Sums of squares for a spin-½ chain with XZX, ZIZ and XX terms

Each site n ∈ ℤ has a spin ½, with Pauli matrices Xₙ, Yₙ, Zₙ, and

H = Σₙ [XₙZₙ₊₁Xₙ₊₂ − ZₙZₙ₊₂ − 0.75 XₙXₙ₊₁].

Bound the ground-state energy per site, e, by writing H as a constant plus squares.

Bounds are rounded outwards (lower ones down, upper ones up), but values after ≈ are rounded to the nearest. Gaps come from the printed numbers.

Term by term, e ≥ −2.75. Anticommuting terms do better: (X₁Z₂X₃ − 0.75X₂X₃ − Z₃Z₅)² = 2.5625, so e ≥ −√2.5625 ≥ −1.601.

A square A†A has a nonnegative mean, and a Pauli string's lies in [−1, 1]. Write ≃ for equality once summed over translates.
A = 6 − 3X₂X₃ − 4Z₃Z₅ + 4X₁Z₂X₃ has A†A = 77 − 36X₂X₃ − 48Z₃Z₅ + 48X₁Z₂X₃ ≃ 77 − 36X₁X₂ − 48Z₁Z₃ + 48X₁Z₂X₃.
The summand of H is then ≃ (1/48) A†A − 77/48, so e ≥ −77/48 ≈ −1.6042. That does no better than the anticommuting sets.

Matrix-product states of bond dimension χ give e ≤ −1.355 (χ = 2), −1.433 (χ = 4), −1.436 (χ = 8) and −1.437 (χ = 16 to 32). The best product state found has −1.231, which puts the correlation energy at about 0.206. Gaps to −1.437 below are fractions of that.

A semidefinite program finds the best squares built from all strings, of limited length, in a window of sites, with leftover terms of H bounded by their size:

most factors | most sites spanned | window | strings | e ≥ | gap | time
1 | 1 | 4 | 13 | −2.75 | 637% | 0.01 s
1 | 1 | 12 | 37 | −2.75 | 637% | 0.02 s
2 | 2 | 4 | 40 | −2.052 | 299% | 0.02 s
2 | 2 | 10 | 112 | −2.001 | 274% | 0.09 s
2 | 3 | 6 | 100 | −1.564 | 62% | 0.07 s
3 | 3 | 4 | 112 | −2.052 | 299% | 0.05 s
3 | 3 | 6 | 208 | −1.531 | 46% | 0.4 s
2 | 3 | 10 | 184 | −1.552 | 56% | 0.3 s
3 | 3 | 8 | 304 | −1.518 | 39% | 3 s
3 | 4 | 6 | 397 | −1.517 | 39% | 3 s

So −1.517 ≤ e ≤ −1.437. The lower bound comes from the row (3, 4, 6), by a separate certificate that is not printed.

uncertified mean | best row's optimum | trial state
XₙZₙ₊₁Xₙ₊₂ | −0.666 | −0.632
ZₙZₙ₊₂ | 0.609 | 0.488
XₙXₙ₊₁ | 0.320 | 0.423